Delsarte–Yudin bounds for 25 particles on the sphere S² with the soft-core repulsion 1/(1 + (r/1.2)³)

N = 25 classical particles lie on the unit sphere in ℝ³, and r is the chord between two. The energy E sums 1/(1 + (r/1.2)³) over all 300 pairs, and E₀ is its minimum. Particles may coincide.

Bounds, including those on the energy's second difference in N, are rounded outwards (lower ones down, upper ones up). Gaps and the slack on the trial come from the printed bounds, and shares of the slack are rounded so that they add up.

Write 1/(1 + (r/1.2)³) as f(t), with t = x·y = 1 − r²/2. The zonal polynomials of S² are P₁ = t, P₂ = (3t² − 1)/2, P₃ = (5t³ − 3t)/2, P₄ = (35t⁴ − 30t² + 3)/8, P₅ = (63t⁵ − 70t³ + 15t)/8, … By the addition theorem, each structure factor S_k = 1 + (2/25) Σ_pairs P_k(t) is a sum of squares. For h = Σ c_k P_k,
E = 312.5 c₀ − 12.5 h(1) + Σ_pairs (f − h) + 12.5 Σ_(k≥1) c_k S_k,
so E₀ ≥ 312.5 c₀ − 12.5 h(1) if h ≤ f and c₁, c₂, … ≥ 0. Numerically f = 0.459 + 0.408 P₁ + 0.155 P₂ + 0.0232 P₃ − 0.0139 P₄ − 0.0148 P₅ − 0.00867 P₆ + … The negative P₄ term rules out h = f.

Linear programs find h, and interval arithmetic proves h ≤ f. The dual optimum (uncertified) gives a particle w partners at each contact point t, and its first negative S_k shows the least degree worth trying next.
degree | t (w) with w ≥ 0.01 | f(t) | lower bound | next S_k ≤ −0.002 (k ≤ 30) | seconds
1 | −0.042 (24) | 0.365 | 109.4 | S₂ = −11 | 0.05
2 | −1 (6), 0.275 (18) | 0.178, 0.497 | 125.41 | S₃ = −11 | 0.04
3 | −1 (4.2), 0 (16.7), 1 (3.2) | 0.178, 0.379, 1 | 127.844 | – | 0.05

The best of 300 descents puts the particles on 6 sites, to within r = 0.02: 1 site holding 5 and 5 sites holding 4. Pairs of sites lie at t = −1 (×1), −0.996 (×2), −0.044 (×4), 0.002 (×4), 0.044 (×4). Its S_k start 0.0035, 0.044, 0.17, 14, 0.10, 3.1. Its verified energy gives 127.844 ≤ E₀ ≤ 127.996. Random positions average 137.834, so the correlation energy (the amount that the upper bound saves) is 9.838. Relative to the correlation energy, the gap is 189% at degree 1, 26% at 2 and 1.5% at 3.

A short certificate is exactly
h = 0.44909 + 0.388 P₁ + 0.1397 P₂ + 0.0232 P₃,
with h ≤ f proved on 23 subintervals. It has h(1) = 0.99999 against f(1) = 1, so E₀ ≥ 127.840. Its slack on the trial is 0.156. From unrounded values, the S_k supply 92.0% of that, including S₁ (11.0%), S₂ (49.4%) and S₃ (31.6%). The table shares out the rest, assigning the trial's pairs to the nearest local minimum of f − h.
t | P₁, P₂, P₃ | f | h | pairs | share of slack
−1 | −1, 1, −1 | 0.17763 | 0.17759 | 52 | 1.5%
0.001 | 0.001, −0.5, −0.001 | 0.37960 | 0.37959 | 208 | 6.2%
1 | 1, 1, 1 | 1.00000 | 0.99999 | 40 | 0.3%

The same h gives E₀ ≥ 0.224545N² − 0.499995N for every N.
N | lower | trial's sites × occupancy | upper
23 | 107.284 | 2×4 + 5×3 | 107.577
24 | 117.33804 | 6×4 | 117.34127
25 | 127.840 | 1×5 + 5×4 | 127.996
26 | 138.792 | 2×5 + 4×4 | 139.021
27 | 150.193 | 3×5 + 3×4 | 150.418
With the best bounds for 25, this puts E₀(26) − 2E₀(25) + E₀(24) between 0.13 and 0.68.

Must particles come close? If all pairs have r ≥ r₀, h ≤ f is only needed there, and degree 30 gives E ≥ 127.851 for r₀ = 0.02, E ≥ 127.888 for r₀ = 0.05 and E ≥ 128.021 for r₀ = 0.1. The last exceeds the upper bound, so every ground state has a pair with r < 0.1.